A local average in the lattice gas on the prismatic pentagonal lattice with two types of bond

The infinite prismatic pentagonal lattice has sites A, B and C in each cell (x,y). With a bare letter meaning cell 0, the bonds of type 1 are the translates of A–B, A–B(−1,0), A–C(0,−1) and B–C; those of type 2 are the translates of C–C(1,0). Each site holds n = 0 or 1 particles. The Boltzmann weight has a factor 5^(nᵢnⱼ) for each bond of type 1, (1/5)^(nᵢnⱼ) for each bond of type 2 and (1/5)^nᵢ for each site. Bound ⟨nᵢ⟩ on site C, averaged over the lattice's symmetries, in any periodic Gibbs state.

Bounds are rounded outwards (lower ones down, upper ones up), and the gaps between them come from the printed numbers.

Averaging over lattice symmetries keeps a state Gibbs. In a Gibbs state any finite set of free sites has Boltzmann probabilities given its boundary (the Dobrushin–Lanford–Ruelle equations), but the boundary's distribution is unknown. So any quantity's average lies between its least and greatest conditional mean, and terms that average to zero by symmetry may be added to it first. The tables give these conditional means, with one boundary state for each distinct row of means, and in each ⟨X⟩ is the wanted average.

Let site 0 = C be free, with the boundary 1 = A(0,1), 2 = B, 3 = C(1,0), 4 = C(−1,0). Take X = n₀ and Y = (n₃ + n₄)/2. By symmetry ⟨X⟩ = ⟨Y⟩.
boundary | odds 0:1 | X | Y | X − (1/5)(X − Y) | X − (2/5)(X − Y)
0000 | 5:1 | 1/6 | 0 | 0.133 | 0.100
0001 | 25:1 | 1/26 | 1/2 | 17/130 | 0.223
0011 | 125:1 | 1/126 | 1 | 0.206 | 0.405
0100 | 1:1 | 1/2 | 0 | 0.400 | 0.300
0101 | 5:1 | 1/6 | 1/2 | 0.233 | 0.300
0111 | 25:1 | 1/26 | 1 | 0.231 | 0.423
1100 | 1:5 | 5/6 | 0 | 0.667 | 1/2
1101 | 1:1 | 1/2 | 1/2 | 0.500 | 1/2
1111 | 5:1 | 1/6 | 1 | 0.333 | 1/2
X − (1/5)(X − Y) is least at 0001, so ⟨X⟩ ≥ 17/130. X − (2/5)(X − Y) is greatest at 1100, 1101 and 1111, so ⟨X⟩ ≤ 1/2.

Let sites 0 = C(0,−1) and 1 = A be free, with the boundary 2 = B(0,−1), 3 = C(1,−1), 4 = C(−1,−1), 5 = B, 6 = B(−1,0). Take X = n₀, Y = (n₃ + n₄)/2, V = n₁ and W = (n₂ + n₅ + n₆)/3. By symmetry ⟨X⟩ = ⟨Y⟩ and ⟨V⟩ = ⟨W⟩.
boundary | odds 00:01:10:11 | X | Y | V | W | X − (6/11)(X − Y) + (9/11)(V − W) | X − (9/22)(X − Y) + (11/52)(V − W)
00000 | 5:1:1:1 | 1/4 | 0 | 1/4 | 0 | 7/22 | 0.201
00001 | 5:5:1:5 | 3/8 | 0 | 5/8 | 1/3 | 0.409 | 0.283
00011 | 5:25:1:25 | 13/28 | 0 | 25/28 | 2/3 | 0.396 | 0.322
00100 | 25:5:1:1 | 1/16 | 1/2 | 3/16 | 0 | 0.455 | 0.281
00101 | 25:25:1:5 | 3/28 | 1/2 | 15/28 | 1/3 | 0.487 | 0.311
00111 | 25:125:1:25 | 13/88 | 1/2 | 75/88 | 2/3 | 0.492 | 0.331
01100 | 125:25:1:1 | 1/76 | 1 | 13/76 | 0 | 0.691 | 0.453
01101 | 125:125:1:5 | 3/128 | 1 | 65/128 | 1/3 | 0.699 | 0.460
01111 | 125:625:1:25 | 13/388 | 1 | 325/388 | 2/3 | 0.701 | 0.465
10000 | 5:1:5:5 | 5/8 | 0 | 3/8 | 1/3 | 7/22 | 0.378
10001 | 1:1:1:5 | 3/4 | 0 | 3/4 | 2/3 | 0.409 | 0.461
10011 | 1:5:1:25 | 13/16 | 0 | 15/16 | 1 | 7/22 | 4273/9152
10100 | 5:1:1:1 | 1/4 | 1/2 | 1/4 | 1/3 | 7/22 | 0.335
10101 | 5:5:1:5 | 3/8 | 1/2 | 5/8 | 2/3 | 0.409 | 0.417
10111 | 5:25:1:25 | 13/28 | 1/2 | 25/28 | 1 | 0.396 | 0.456
11100 | 25:5:1:1 | 1/16 | 1 | 3/16 | 1/3 | 0.455 | 0.415
11101 | 25:25:1:5 | 3/28 | 1 | 15/28 | 2/3 | 0.487 | 0.445
11111 | 25:125:1:25 | 13/88 | 1 | 75/88 | 1 | 0.492 | 0.465
X − (6/11)(X − Y) + (9/11)(V − W) is least at 00000, 10000 and two other rows, so ⟨X⟩ ≥ 7/22. X − (9/22)(X − Y) + (11/52)(V − W) is greatest at 10011, so ⟨X⟩ ≤ 4273/9152.

Let sites 0 = B(0,−1), 1 = C(0,−1) and 2 = A be free, with the boundary 3 = A(0,−1), 4 = A(1,−1), 5 = C(1,−1), 6 = C(−1,−1), 7 = B, 8 = B(−1,0). Take X = n₁, Y = (n₅ + n₆)/2, V = (n₀ + n₂)/2 and W = (n₃ + n₄ + n₇ + n₈)/4. By symmetry ⟨X⟩ = ⟨Y⟩ and ⟨V⟩ = ⟨W⟩.
boundary | X | Y | V | W | X − (5/11)(X − Y) + (11/16)(V − W) | X − (11/27)(X − Y) + (29/146)(V − W)
000000 | 5/14 | 0 | 2/7 | 0 | 0.391 | 0.268
000001 | 1/2 | 0 | 1/2 | 1/4 | 0.445 | 0.346
000011 | 13/22 | 0 | 7/11 | 1/2 | 0.416 | 0.377
000100 | 1/10 | 1/2 | 1/5 | 0 | 0.419 | 0.303
000101 | 1/6 | 1/2 | 7/18 | 1/4 | 0.414 | 0.330
000111 | 13/58 | 1/2 | 16/29 | 1/2 | 0.385 | 0.347
001100 | 1/46 | 1 | 4/23 | 0 | 0.586 | 0.455
001101 | 1/26 | 1 | 9/26 | 1/4 | 0.542 | 0.449
001111 | 13/238 | 1 | 61/119 | 1/2 | 0.493 | 0.442
010001 | 9/14 | 0 | 5/7 | 1/2 | 0.498 | 0.424
010011 | 13/18 | 0 | 5/6 | 3/4 | 0.451 | 0.445
010101 | 9/34 | 1/2 | 10/17 | 1/2 | 0.432 | 0.378
010111 | 13/38 | 1/2 | 85/114 | 3/4 | 0.411 | 0.406
011101 | 9/134 | 1 | 35/67 | 1/2 | 0.507 | 0.452
011111 | 13/138 | 1 | 95/138 | 3/4 | 0.464 | 0.451
110011 | 169/214 | 0 | 100/107 | 1 | 0.386 | 0.455
110111 | 169/394 | 1/2 | 175/197 | 1 | 0.38446 | 0.436
111111 | 0.1306 | 1 | 550/647 | 1 | 0.423 | 0.45502
X − (5/11)(X − Y) + (11/16)(V − W) is least at 110111, so ⟨X⟩ ≥ 0.3844. X − (11/27)(X − Y) + (29/146)(V − W) is greatest at 111111, so ⟨X⟩ ≤ 0.4551.

Using every such identity gives a linear program for the boundary states' probabilities. Each row below adds one set of free sites, which replaces any that it contains. Gaps are relative to |⟨nᵢ⟩|, which is 0.424 at the last row's midpoint.
region added | unknowns | ⟨nᵢ⟩ ≥ | ⟨nᵢ⟩ ≤ | gap | time
each single site | 15 | 0.377 | 0.460 | 20% | 0.01 s
B(−1,0), A | 19 | 0.387 | 0.456 | 16% | 0.01 s
C(0,−1), A | 30 | 0.397 | 0.449 | 12% | 0.01 s
C, C(1,0) | 54 | 0.403 | 0.438 | 8.3% | 0.02 s
A, B, A(1,0) | 64 | 0.408 | 0.437 | 6.8% | 0.02 s
B(0,−1), C(0,−1), A | 68 | 0.409 | 0.436 | 6.4% | 0.02 s
C(0,−1), A, B, A(1,0) | 112 | 0.413 | 0.433 | 4.7% | 0.04 s
C(0,−1), C(1,−1), A, B, A(1,0) | 96 | 0.414 | 0.432 | 4.2% | 0.03 s
C(1,−1), A, B, A(1,0), B(1,0), A(2,0) | 168 | 0.415 | 0.431 | 3.8% | 0.09 s
B(0,−1), C(0,−1), A(1,−1), B(1,−1), C(1,−1), A, A(1,0) | 216 | 0.416 | 0.431 | 3.5% | 0.3 s

In row 9, the range is [0.074, 0.599] from one region and its own symmetries alone, [0.400, 0.452] with identities between single sites and [0.415, 0.432] with those between pairs. With the weight 5^(nᵢnⱼ) changed to w^(nᵢnⱼ), row 9 gives [0.172, 0.176] at w = 2, [0.234, 0.247] at w = 3, [0.576, 0.591] at w = 8 and [0.748, 0.757] at w = 15.